Freezing one spin at a time: a lower bound for a 13-site piece of the square lattice in the attractive Hubbard model

The sites, with one orbital each, lie on a square grid:

 1   2
 3   4   5
     6   7   8   9
        10  11  12
            13

The 16 nearest-neighbour bonds are 1–2, 3–4–5, 6–7–8–9, 10–11–12, 1–3, 2–4, 4–6, 5–7, 7–10, 8–11, 9–12 and 11–13. The Hamiltonian is H = −Σ tᵢⱼhᵢⱼ + U Σ nᵢ↑nᵢ↓, where hᵢⱼ = Σσ (c†ᵢσ cⱼσ + h.c.) hops along a bond. The hopping tᵢⱼ is 1.5 on 11–13, and 1 on the other bonds, with U = −4.

We bound E₀, the lowest energy of this finite lattice model with 12 electrons, from below using only 13×13 matrices.

Bounds are rounded outwards (lower ones down, upper ones up), unless marked “about”. Gaps and percentages come from the printed numbers.

The one-electron levels are ±2.827, ±2.357, ±1.540, ±1.024, ±0.530 and 0 (three times), so 12 free electrons leave an open shell, with two in the three orbitals at 0. Minimizing the one-body part and the interaction separately gives about −40.56. From above, the best determinant found gives −30.857 and a matrix-product state of bond dimension 200 gives E₀ ≤ −32.371, a correlation energy of 1.514.

Every multiplet has a state with six electrons of each spin. Write H = H↑ + H↓, where H↑ has the up spins' one-body terms and half of the interaction. The down electrons don't move in H↑ (a Falicov–Kimball model), so its minimum is found by freezing them on six sites, lowering those by 2, and filling the lowest six levels. H↓ has the same minimum. There are 1,716 patterns, in 918 symmetry classes, and all were bounded in interval arithmetic in 0.04 s. These are the lowest eight and the highest two. A bond is cut if just one of its ends holds a frozen electron.

frozen on | equivalent patterns | bonds cut | moving electrons there | energy ≥
{2, 3, 4, 7, 9, 11} | 1 | 14 | 4.84 | −16.7534
{1, 4, 8, 10, 12, 13} | 1 | 14 | 4.84 | −16.7237
{1, 4, 7, 8, 11, 12} | 1 | 13 | 4.84 | −16.7131
{1, 4, 7, 8, 12, 13} | 1 | 14 | 4.88 | −16.7096
{1, 4, 5, 7, 9, 11} | 2 | 14 | 4.88 | −16.6876
{1, 4, 7, 9, 10, 11} | 1 | 14 | 4.91 | −16.6656
{1, 4, 7, 9, 10, 13} | 1 | 13 | 4.85 | −16.6625
{1, 2, 4, 7, 9, 11} | 2 | 14 | 4.88 | −16.6527
{1, 2, 5, 8, 11, 13} | 4 | 8 | 4.28 | −15.4572
{2, 4, 5, 8, 11, 13} | 4 | 8 | 4.23 | −15.4395

With {2, 3, 4, 7, 9, 11} frozen, the filled levels are −4.104, −3.814, −2.876, −2.431, −2 and −1.529, and the next is 0.000. Before rounding, the filled levels add up to the table's first energy, so E₀ ≥ 2×(−16.7534) = −33.5068. That closes 86% of the distance from −40.56 to the upper bound and leaves 75% of the correlation energy.

Nothing yet makes the frozen and the moving electrons share one density, as the two spins do at Sᶻ = 0 in any multiplet. Adding Σ wᵢ(nᵢ↑ − nᵢ↓) to H↑ and subtracting it from H↓ leaves H unchanged, and keeps the halves mirror images. A moving electron now pays wᵢ and a frozen one −wᵢ. The table gives mean densities per spin and site for the pattern above, each rounded on its own, and tuned values of w, with w₁ = 0.

equivalent sites | frozen | moving | trial state | w
1 | 0 | 0.27 | 0.56 | 0
2, 3 | 1 | 0.87 | 0.40 | 0.2
4 | 1 | 0.79 | 0.56 | 0.12
5, 6 | 0 | 0.14 | 0.39 | 0.48
7 | 1 | 0.77 | 0.55 | 0.31
8 | 0 | 0.16 | 0.41 | 0.21
9 | 1 | 0.82 | 0.55 | 0.06
10 | 0 | 0.13 | 0.40 | 0.31
11 | 1 | 0.73 | 0.53 | −0.05
12 | 0 | 0.14 | 0.42 | 0.15
13 | 0 | 0.17 | 0.45 | 0.06

lowest patterns now | bonds cut | filled levels' sum ≥ | Σw over the pattern | energy ≥
{2, 3, 4, 7, 9, 11} | 14 | −15.8303 | 0.84 | −16.6703
{2, 3, 5, 6, 9, 11} | 14 | −15.2994 | 1.37 | −16.6694
{2, 3, 5, 7, 9, 11} | 14 | −15.4691 | 1.2 | −16.6691
{1, 4, 8, 10, 12, 13} | 14 | −15.8183 | 0.85 | −16.6683
{1, 4, 7, 8, 12, 13} | 14 | −15.8175 | 0.85 | −16.6675
{1, 5, 6, 7, 9, 11} | 12 | −15.3850 | 1.28 | −16.6650

So E₀ ≥ 2×(−16.6703) = −33.3406, and the gap shrinks by 15%, to 64% of the correlation energy. For other U and electron numbers N the same steps give:

U | N | a lowest pattern at w = 0 | bonds cut | E₀ ≥ | with tuned w | E₀ ≤ (determinant)
0.5 | 12 | {5, 6, 8, 10, 12, 13} | 12 | −15.613 | −15.467 | −15.280
2 | 12 | {5, 6, 8, 10, 12, 13} | 12 | −13.383 | −12.876 | −11.632
4 | 12 | {5, 6, 8, 10, 12, 13} | 12 | −11.375 | −10.642 | −8.238
8 | 12 | {5, 6, 8, 10, 12, 13} | 12 | −9.026 | −8.212 | −5.244
16 | 12 | {5, 6, 8, 10, 12, 13} | 12 | −6.943 | −6.409 | −3.718
−4 | 6 | {4, 7, 11} | 12 | −19.978 | −19.049 | −17.919
−4 | 8 | {4, 7, 9, 11} | 14 | −25.039 | −24.174 | −22.674
−4 | 10 | {1, 4, 7, 9, 11} | 16 | −29.917 | −29.038 | −27.374
−4 | 14 | {1, 5, 6, 8, 10, 12, 13} | 14 | −37.507 | −37.341 | −34.857
−4 | 16 | {2, 3, 5, 6, 8, 10, 12, 13} | 16 | −41.917 | −41.038 | −39.374
−4 | 18 | {1, 2, 3, 5, 6, 8, 10, 12, 13} | 14 | −45.039 | −44.174 | −42.674